Delsarte–Yudin and Cohn–Woo three-point bounds for 15 particles on the sphere S² with the long-range repulsion −r^(3/2)

N = 15 classical particles lie on the unit sphere in ℝ³, and r is the chord between two. The energy E sums −r^(3/2) over all 105 pairs, and E₀ is its minimum.

Bounds are rounded outwards (lower ones down, upper ones up). The percentages that pairs and triples leave or close come from the printed bounds.

With t = x·y = 1 − r²/2, a pair has f(t) = −(2 − 2t)^(3/4). The zonal polynomials of S² are P₁ = t, P₂ = (3t² − 1)/2, P₃ = (5t³ − 3t)/2, P₄ = (35t⁴ − 30t² + 3)/8, P₅ = (63t⁵ − 70t³ + 15t)/8, P₆ = (231t⁶ − 315t⁴ + 105t² − 5)/16, … By the addition theorem, each structure factor S_k = 1 + (2/15) Σ_pairs P_k(t) is a sum of squares. For h = Σ c_k P_k,
E = 112.5 c₀ − 7.5 h(1) + Σ_pairs (f − h) + 7.5 Σ_(k≥1) c_k S_k,
so E₀ ≥ 112.5 c₀ − 7.5 h(1) if h ≤ f and c₁, c₂, … ≥ 0.

Where should h touch f? The uniform moments are ⟨t^j⟩ = 0, 1/3, 0, 1/5, 0, 1/7, … If S₁ to S_m vanished, a particle's 14 partners would have Σ t^j = 15⟨t^j⟩ − 1 = −1, 4, −1, 2, −1, 8/7, … up to j = m. Rule m, the Gauss or Radau quadrature for these sums, puts w partners at each root t of a polynomial. As f's derivatives are nonnegative, its Hermite interpolant there is an h ≤ f. Each has c_k ≥ 0, and proves E₀ ≥ 7.5 Σ w f. The last column is the rule's own 1 + Σ w P_(m+1)(t), which no real configuration can make negative. All entries are calculated from the unrounded t and w.
m | polynomial | t (w) | f(t) | lower bound | S_(m+1)
1 | 14t + 1 | −1/14 (14) | −1.771 | −185.97 | −5.9
2 | (t + 1)(13t − 3) | −1 (3.44), 3/13 (10.56) | −2.828, −1.381 | −182.36 | −5.8
3 | 11t² + 2t − 3 | −0.621 (6.74), 0.439 (7.26) | −2.416, −1.090 | −181.506 | −3.2
4 | (t + 1)(15t² − 2t − 3) | −1 (1.43), −0.385 (6.74), 0.519 (5.83) | −2.828, −2.148, −0.9716 | −181.3536 | −2.1
5 | 10t³ + 5t² − 4t − 1 | −0.836 (3.1), −0.217 (5.76), 0.552 (5.14) | −2.652, −1.948, −0.9206 | −181.3213 | 0.83
At m = 6, the rule has a root outside (−1, 1). Rule 5 has S₇ = 5.4, S₈ = 0.34, S₉ = −1.3, S₁₀ = 1.2, S₁₁ = 0.32. Imposing S_k ≥ 0 up to k = 20 gives −181.31908.

For an explicit h of degree 5, round the nodes to −0.85, −0.85, −0.2, −0.2, 0.55, 0.55 (doubled where h is tangent). Calculated unrounded and shown to 6 decimals, f's divided differences are
order 0: −2.667788, −2.667788, −1.928228, −1.928228, −0.924021, −0.924021
order 1: 1.081536, 1.137784, 1.205143, 1.338943, 1.540035
order 2: 0.086536, 0.103629, 0.1784, 0.268123
order 3: 0.026296, 0.053408, 0.11963
order 4: 0.019366, 0.047301
order 5: 0.019954
h = −2.667788 + 1.081536(t + 0.85) + 0.086536(t + 0.85)² + 0.026296(t + 0.85)²(t + 0.2) + 0.019366(t + 0.85)²(t + 0.2)² + 0.019954(t + 0.85)²(t + 0.2)²(t − 0.55)
= −1.681918 + 1.260159t + 0.155727t² + 0.072701t³ + 0.050295t⁴ + 0.019954t⁵
= −1.61995 + 1.312331 P₁ + 0.132557 P₂ + 0.037949 P₃ + 0.011496 P₄ + 0.002534 P₅.
Here f − h = (t + 0.85)²(t + 0.2)²(t − 0.55)² f⁽⁶⁾(ξ)/720 ≥ 0, h(1) = −0.123083 and E₀ ≥ −181.322.

Could real particles follow rule 5? Call its shells A, B, C. The polynomials ℓ_a = Σ ℓ_ak P_k that are 1 on shell a and 0 on the others are 0.2488 − 0.3907 P₁ + 0.7764 P₂, 0.2691 − 0.5953 P₁ − 1.4011 P₂, 0.4821 + 0.986 P₁ + 0.6247 P₂. Sums of their products would be uniform averages, so a pair in shell c, at t, would carry 15 Σ ℓ_ak ℓ_bk P_k(t)/n_k − ℓ_a(1)δ_bc − ℓ_b(1)δ_ac triangles with the other sides a and b, where n_k = 1, 3, 5 counts harmonics. The table uses the unrounded t and ℓ, and takes each triangle on one of its sides.
ab on c | Gram determinant | count
AA on A | −2.261 | 0.011
AB on A | −0.746 | −0.025
AC on A | 0.07 | 2.112
BB on A | 0.129 | 2.828
BC on A | 0.15 | 2.962
CC on A | −0.818 | 0.065
BB on B | 0.839 | 1.627
BC on B | 0.653 | 1.617
CC on B | 0.211 | 1.929
CC on C | 0.422 | 1.935
The count is negative for AB on A. The count is positive, although a negative determinant forbids the triangle, for AA on A and CC on A.

For three distinct particles x, y, z let u = x·y, v = x·z, p = y·z − uv and q = (1 − u²)(1 − v²). The zonal polynomials of the azimuths about x become Q₀ = 1, Q₁ = p, Q₂ = 2p² − q, Q₃ = 4p³ − 3pq, Q₄ = 8p⁴ − 8p²q + q², Q₅ = 16p⁵ − 20p³q + 5pq², … Averaged over triples, M_k[i, j] = 13⟨u^i v^j Q_k⟩ + ⟨u^(i+j) (1 − u²)^k⟩ is positive semidefinite, by the same addition theorem, and the Gram determinant requires q ≥ p². A semidefinite program adds this up to total degree D, and interval arithmetic verifies its bound.
D | moments | nearest shells t (w) with w > 0.06, uncertified | lower bound | seconds
10 | 66 | …, −0.54 (0.6), −0.32 (2.9), −0.1 (2.6), −0.02 (0.3), 0.56 (5) | no gain | 1.2
12 | 101 | …, −0.37 (2.7), −0.13 (3.3), 0.29 (0.3), 0.55 (4.5), 0.64 (0.4) | −181.31775 | 1.3
14 | 146 | …, −0.34 (2.8), −0.12 (2.9), 0.43 (0.9), 0.57 (4.1), 0.7 (0.1) | −181.31621 | 4.3
16 | 203 | …, −0.2 (3.8), 0.07 (0.6), 0.45 (1.6), 0.58 (3.4), 0.67 (0.2) | −181.31376 | 13

The best of 1000 numerical descents has, numerically, the point group D3, 3 kinds of site (6 + 6 + 3) and the Delaunay coordinations 5 (×12), 6 (×3), with t from −0.918 to 0.657. Its verified energy gives −181.31376 ≤ E₀ ≤ −181.30936. Random positions average −169.71, so the correlation energy (the amount that the upper bound saves) is 11.60. Pairs alone leave 0.084% of the correlation energy. Triples close 0% of that at D = 10, 13.7% at D = 12, 29.5% at D = 14 and 54.7% at D = 16, leaving 0.038%.

At D = 16 the gain over pairs (uncertified) falls to 7% without M₁, 28% without M₂, 23% without M₃, 59% without M₄ and 61% without M₅. It stays above 95% without any one of q ≥ p² and M₀. These tests don't cover the other constraints. S₁ to S₉ are 0, 0.00011, 0.00025, 0.0048, 0.0048, 1.6, 3.8, 0.39, 0.27 in the relaxed optimum (where 0 means under 10⁻⁴) and 0, 8.2×10⁻⁵, 0.0052, 0.032, 0.00016, 1.6, 3.8, 0.38, 0.24 in the trial. On the trial, the certificate's slack comes from penalized triangles (34%), M₂ (17%), M₄ (15%), M₃ (11%), M₀ (8%), M₅ (7%), M₁ (7%) and smaller terms (1%). No pair's slack can exceed the gap, so interval bounds on it show that a ground state has every r ≥ 0.32.